Relaxation rate of a facilitated spin chain

In equilibrium the sites of an infinite chain independently hold 0 or 1, with probabilities 1/3 and 2/3. Site i is redrawn at rate 1 if at least one of the sets {i + 2} and {i − 1, i + 3} holds only 1's, and is frozen otherwise. Bound the generator's gap Δ.

All bounds are rounded outwards (lower ones down, upper ones up). The percentage width comes from the printed bounds, as does the percentage after “at least”, which is rounded down.

Minus the generator is H = Σhᵢ, where hᵢ = g(1 − average over site i), and the rate g depends on the context, which is written with a dot for that site. A site with 111 on its right is always mobile, so that string can spread to free any site, and only constants are invariant.

On 2 free sites (in parentheses) between fixed ones, the nonzero blocks of H are
0(00,01)010 (and 9 more with this spectrum): [[2,−2], [−1,1]]/3, eigenvalues 0, 1
0(00,01,10,11)101 (and 1 more with this spectrum): [[2,0,−2,0], [0,2,0,−2], [−1,0,3,−2], [0,−1,−1,2]]/3, characteristic polynomial x(x − 1)(3x² − 6x + 2), eigenvalues 0, (3 − √3)/3, 1, (3 + √3)/3
0(00,01,10,11)110 (and 5 more with this spectrum): [[4,−2,−2,0], [−1,3,0,−2], [−1,0,3,−2], [0,−1,−1,2]]/3, eigenvalues 0, 1 (×2), 2

On 3 free sites, the slowest blocks of H are
0(000,001,010,011,100,101,110,111)010 (and 4 more with this spectrum): [[2,−2,0,0,0,0,0,0], [−1,3,0,0,0,−2,0,0], [0,0,2,−2,0,0,0,0], [0,0,−1,3,0,0,0,−2], [0,0,0,0,4,−2,−2,0], [0,−1,0,0,−1,4,0,−2], [0,0,0,0,−1,0,3,−2], [0,0,0,−1,0,−1,−1,3]]/3, characteristic polynomial x(x − 1)²(3x² − 6x + 2)(9x³ − 36x² + 39x − 8), eigenvalues 0, 0.266, (3 − √3)/3, 1 (×2), 1.48, …
0(000,001,010,011,100,101,110,111)110 (and 2 more with this spectrum): [[4,−2,−2,0,0,0,0,0], [−1,5,0,−2,0,−2,0,0], [−1,0,3,−2,0,0,0,0], [0,−1,−1,4,0,0,0,−2], [0,0,0,0,4,−2,−2,0], [0,−1,0,0,−1,4,0,−2], [0,0,0,0,−1,0,3,−2], [0,0,0,−1,0,−1,−1,3]]/3, characteristic polynomial x(x − 1)²(x − 2)(3x² − 6x + 2)(3x² − 12x + 11), eigenvalues 0, (3 − √3)/3, 1 (×2), (6 − √3)/3, (3 + √3)/3, …

Upper bounds. A test function Σₓe^(ikx)uₓ gives Δ ≤ f/S, its Dirichlet form over its variance, per site. Below, [w] is 1 where the string w occurs and 0 elsewhere. For u = [000000] at k = 0, f sums probability × rate × |change|² over one direction of each move that contributes: 00000(1→0)01 4/6561 × 1/3 × 4; 00000(1→0)11 8/6561 × 1/3 × 1; 10000(1→0)01 8/6561 × 1/3 × 1. S is the Fourier sum of the covariances at all distances, and both come from unrounded values. The best few distinct bounds from each length of string, with k the best multiple of π/2 or π/3 for each u:
u | mean | covariance at distance 0, 1, … | k | S | f | Δ ≤
[0] | 1/3 | 2/9 | 0 | 2/9 | 44/243 | 22/27
[00] | 1/9 | 8/81, 2/81 | 0 | 4/27 | 104/729 | 26/27
[01] | 2/9 | 14/81, −4/81 | π | 22/81 | 172/729 | 86/99
[000] | 1/27 | 26/729, 8/729, 2/729 | 0 | 46/729 | 40/729 | 20/23
[010] | 2/27 | 50/729, −4/729, 8/729 | π | 74/729 | 212/2187 | 106/111
[0000] | 1/81 | 80/6561, 26/6561, 8/6561, 2/6561 | 0 | 152/6561 | 32/2187 | 12/19
[00000] | 1/243 | 242/59049, 80/59049, 26/59049, 8/59049, … | 0 | 158/19683 | 32/6561 | 48/79
[000000] | 1/729 | 0.00137, 0.000455, 80/531441, 26/531441, … | 0 | 1444/531441 | 32/19683 | 216/361
Optimizing u on 2, 3, 7, 9 sites (2, 4, 64, 256 parameters, 0.3 s) gives Δ ≤ 0.801, 0.684, 0.395, 0.363 at k = 0.

Lower bounds. Let εₘ be the least nonzero level of m consecutive terms with the worst fixed boundary. Terms more than 3 apart commute, so their products are ≥ 0, and ‖h‖ ≤ 1. Squaring the block and adding its translates, as Knabe did, then gives Δ ≥ (mεₘ − 3²)/(m − 3), which no length below makes positive. More flexibly, a semidefinite program makes Σᵢⱼhᵢhⱼ/(m − |i − j|) − γΣhᵢ/m + Y⊗1 − 1⊗Y ≥ 0 on the block, where Y acts on the excited states of m − 1 terms, within each class of strings that they connect. Over all translates Y cancels and only distant products are missing, so H² ≥ γH and Δ ≥ γ.
m | largest matrix | εₘ ≥ | that boundary | unknowns in Y | γ | seconds
4 | 16 | 0.2073 | 0…010 | 318 | 0.0717 | 0.2
5 | 32 | 0.2073 | 0…100 | 1400 | 0.234 | 1
6 | 64 | 0.2073 | 0…000 | 5876 | 0.253 | 36
7 | 128 | 0.2073 | 0…000 | – | not run | 0.1
8 | 256 | 0.2073 | 0…000 | – | not run | 0.4

What mattered at m = 5. Each version of that inequality is limited by a worst block state (uncertified), whose products at distance 0, 1, … add up to about the best γ, in units of its energy. With Y = 0 it has 28, 11, 1, 60, ≈0% of its energy on successive terms, whereas Y forces equal shares.
version | % of its energy in the leading contexts | products by distance | γ
Y = 0 | 0·010: 67, 1·001: 26, 1·010: 3, 1·101: 3, the rest: 1 | 1.000, 0.238, −0.383, −1.128, ≈0 | none
no products beyond distance 3 | 0·010: 66, 1·101: 11, 1·001: 11, 0·011: 3, the rest: 9 | 1.000, −0.135, −0.520, −0.217 | 0.127
full | 0·010: 69, 1·101: 8, 0·011: 6, 1·001: 5, the rest: 12 | 1.000, −0.124, −0.647, −0.038, 0.043 | 0.234

So 0.253 ≤ Δ ≤ 0.363, a width of 30% of the upper bound. The level ε₈ ≤ 0.2074, with 14, 36, 36, 14, ≈0, ≈0, ≈0, ≈0% of its energy on successive terms (averaged over its degenerate states), lies at least 18% below Δ: the ends put it inside the bulk gap.